Is there a bond in the 13oσ state of LiH³⁺?

An electron in ℝ³ has H = −½Δ − 3/r_A − 1/r_B in atomic units, with A and B fixed R apart. In ξ = (r_A+r_B)/R and η = (r_B−r_A)/R, the level that becomes 13o in the united atom, 13oσ, has axial angular momentum m = 0, one node in ξ and 11 nodes in η. With its energy E(R), does W = E + 3/R have a well, or dip under its limit at infinite R?

Bounds are rounded outwards (lower ones down, upper ones up), with the well's depth rounded down and distances after "good to" up. The percentage comes from the printed numbers.

The levels 2sσ, 3pσ, … differ only in η nodes and never cross. At large R the first 11 go to A's n = 2 to 10 and B's n = 2 to 3, so 13oσ ends at −9/242 on A, with n = 11 and parabolic numbers n₁ = 1, n₂ = 9. There W ≈ −0.03719 + 2/R − 44/R² − 5324/(3R³) (uncertified), which repels at long range through the charges 1 and 2 of the fragments.

With E = −2p²/R², 2r_Ar_B(H−E) is the sum of X = −∂(ξ²−1)∂ + p²(ξ²−1) − 4Rξ on ξ > 1 and Y = −∂(1−η²)∂ + p²(1−η²) − 2Rη on |η| < 1. X's second eigenvalue α and Y's twelfth β grow with p and cancel at the level, so 13oσ lies above a trial energy exactly when α + β > 0 there. On Laguerre and Legendre series, X and Y are diagonal plus a sum of squares. Dropping the squares beyond a cut gives exact floors under α and β, and zeroing the coefficients beyond it gives ceilings.
An uncertified scan of the curve suggests three distances, and their energies the trial value W = −0.0321, where p² = 1.5R + 0.01605R²:
R = 120, p² ≈ 411.12: α ≥ −393 and β ≥ 395, so α + β ≥ 2.
R = 140, p² ≈ 524.58: α ≤ −458.0 and β ≤ 457.6, so α + β ≤ −0.4.
R = 160, p² ≈ 650.88: α ≥ −523.2 and β ≥ 523.8, so α + β ≥ 0.6.
So W is under −0.0321 at 140 but above it at 120 and 160, and has a minimum between. Shorter cuts at N Laguerre and L Legendre terms show how many that takes:
N | L | W(120) ≥ | W(140) ≤ | W(160) ≥ | well? | time
3 | 19 | −0.06847 | −0.02339 | −0.14387 | undecided | 10 ms
3 | 21 | −0.05687 | −0.02569 | −0.10078 | undecided | 10 ms
3 | 24 | −0.03663 | −0.02948 | −0.05626 | undecided | 20 ms
3 | 27 | −0.03521 | −0.03206 | −0.04630 | undecided | 10 ms
4 | 30 | −0.03184 | −0.03220 | −0.03201 | yes | 20 ms
5 | 33 | −0.03177 | −0.03220 | −0.03197 | yes | 20 ms

Closer triples narrow it. W(130) is at least 9.0×10⁻⁵ under W(128) and 3.8×10⁻⁵ under W(132). W(129.6) is at least 5.8×10⁻⁶ under W(129.4) and 2.8×10⁻⁶ under W(129.8). W(129.58) is at least 3.9×10⁻⁸ under W(129.56) and 7.0×10⁻⁸ under W(129.6). So a minimum lies within 0.02 of 129.58, where W ≤ −0.032389.

Here are more enclosures along 13oσ. The kinetic energy T, and W's slope, which the virial theorem gives as −(W+T)/R from unrounded values, are uncertified.
R | E | W + 9/242 | T | slope
78 | [−0.06661, −0.06660] | [0.00904, 0.00906] | 0.0492 | −0.00027
100 | [−0.06063, −0.06062] | [0.00656, 0.00658] | 0.0351 | −4.5×10⁻⁵
130 | [−0.05546, −0.05545] | [0.00480, 0.00482] | 0.0299 | 1.9×10⁻⁵
160 | [−0.05072, −0.05071] | [0.00522, 0.00524] | 0.0304 | 9.6×10⁻⁶
210 | [−0.04595, −0.04594] | [0.00552, 0.00554] | 0.0308 | 4.0×10⁻⁶
319 | [−0.04083, −0.04082] | [0.00576, 0.00578] | 0.0311 | 1.1×10⁻⁶

To cover the gaps between these points, note that the product RE falls as R grows, with slope −T. So a floor under E at R keeps W ≥ −0.0332 inwards as far as (RE + 3)/(−0.0332):
E(319) ≥ −0.0409 gives RW ≥ −10.0471, good to 303.
E(303) ≥ −0.0414 gives RW ≥ −9.5442, good to 288.
E(288) ≥ −0.0419 gives RW ≥ −9.0672, good to 274.
E(274) ≥ −0.0425 gives RW ≥ −8.645, good to 261.
E(261) ≥ −0.0431 gives RW ≥ −8.2491, good to 249.
E(249) ≥ −0.0436 gives RW ≥ −7.8564, good to 237.
E(237) ≥ −0.0443 gives RW ≥ −7.4991, good to 226.
E(226) ≥ −0.0449 gives RW ≥ −7.1474, good to 216.
E(216) ≥ −0.0456 gives RW ≥ −6.8496, good to 206.4.
E(206.4) ≥ −0.0463 gives RW ≥ −6.55632, good to 197.5.
In all, 34 steps reach 0, the shortest 3.1 long at R = 130. W ≥ −0.03255 takes 65 steps (1.1 s). W ≥ −0.03241 takes 105 steps (1.4 s).

So the least W for R ≤ 319 is in [−0.03241, −0.032389], a gap of 2.2% of the depth 0.000964 that comes next. Leaving the well outwards costs at least 0.000964 hartree, as W(319) ≥ −0.031425. Its bottom is at least 0.0047 above −9/242, so this well is only metastable.